Bose–Bose mixture on the body-centred cubic lattice at filling 1 + 1

Each site of the infinite body-centred cubic lattice holds any number of bosons a and b, with n = n_a + n_b. A site has 8 neighbours.
H = −Σ_⟨ij⟩ K_ij + Σ u_i, with K_ij = a_i†a_j + ½b_i†b_j + h.c. and u = 8n_a(n_a − 1) + 8n_b(n_b − 1) + 32n_a n_b.
Bound e, the lowest energy per site at mean density ⟨n_a⟩ = 1 and ⟨n_b⟩ = 1.

Bounds and percentage ranges are rounded outwards (lower ends down, upper ends up). Gaps and other percentages come from the printed numbers.

Anderson's bound writes H as a sum of overlapping cluster Hamiltonians h, each at least its lowest level. A chemical potential handles the density: replacing u by v = u − 13.76n_a − 17.19n_b shifts e by −30.95. Each h conserves N = Σ n, so small N can be diagonalized (levels at or near the minimum are rounded down, to certified floors). For the tail of large N, h is bounded by a sum of one-site floors, since K_ij ≤ κ_i + κ_j with κ = n_a + ½n_b, and minimizing over the composition gives u ≥ 8n² − 8n. Of the coefficients of n_a and n_b, the lower is used for n.
A bond has h = −K₁₂ + (1/8)(v₁ + v₂). On |ab, ab⟩, |a², b²⟩, |ab², a⟩, |a²b, b⟩, |a²b², 0⟩ (symmetrized) it is [0.2625, 0, −1, −2, 0; 0, −3.7375, −√2, −½√2, 0; −1, −√2, 2.2625, 0, −√2; −2, −½√2, 0, 2.2625, −½√2; 0, 0, −√2, −½√2, 12.2625]. For N = 0…4 the lowest levels, with their (N_a, N_b), are 0, −2.72 (1, 0), −4.712 (0, 2), −5.6242 (3, 0), −5.6246 (4, 0). For whole n the floor is n² − 3.72n ≥ 1.3n − 6.06 on each end, so h ≥ 1.3N − 12.12, which is at least −5.62 from N = 5 on. So e ≥ 30.95 + 4 × (−5.6246) ≥ 8.451.

Trial states bound e from above. The best Gutzwiller product of one-site states that was found without phase separation has probabilities P(0), P(1), … ≈ 0.004, 0.154, 0.687, 0.149, 0.006, <0.001, … with |⟨a⟩| = 0.67 and |⟨b⟩| = 0.56. From its unrounded amplitudes, on-site energy 19.2632 and hopping −4.8728 give e ≤ 14.391. Products of clusters of 2 sites, holding 1/8 of the bonds, give 14.113. Separating the species, each at density 2, in a cluster product, gives 1/2 × 7.834 + 1/2 × 13.846, or e ≤ 10.840.

In the table, a cluster's bonds first have equal weights within a class, each with its share of its ends. Then each u, n_a, n_b and bond gets its own weight. The chemical potential is optimized for every entry. Sectors up to the listed N are certified one by one, on symmetric states, which hold the lowest level by Perron–Frobenius. Gaps from the reweighted bounds to 10.840 are relative to T = 9.13, the size of the hopping energy in the phase-separated state.
clusters | sites | N ≤ | states in the largest sector | e ≥ (equal) | e ≥ (reweighted) | gap | seconds
bonds | 2 | 18 | 50 | 8.454 | 8.454 | 26% | 1
pairs of adjacent bonds | 3 | 9 | 162 | 9.286 | 9.354 | 16% | 1
4-rings | 4, 4 | 12 | 952 | 9.666 | 9.666 | 13% | 7

For the 4-rings, leaving the weights of n, of u or of the bonds unoptimized gives 9.666, 9.666 or 9.666. With all weights free, also making equivalent sites agree on every P(n) up to n = 5 adds nothing visible. Thus 9.666 ≤ e ≤ 10.840, and the Gutzwiller bound is too high by 38% to 52% of T.

With the hopping scaled by s, using reweighted pairs of adjacent bonds:
s | e ≥ | Gutzwiller e ≤
1/4 | 15.436 | 16.001
1/2 | 13.852 | 15.920
3/4 | 11.736 | 15.396
5/4 | 6.823 | 13.014
3/2 | 4.199 | 11.381
2 | −1.225 | 7.572
As e is concave in s, the true hopping energy at s = 1 is at least (−1.225 − 10.84)/1 = −12.065 and at most (10.84 − 15.436)/0.75 = −6.128.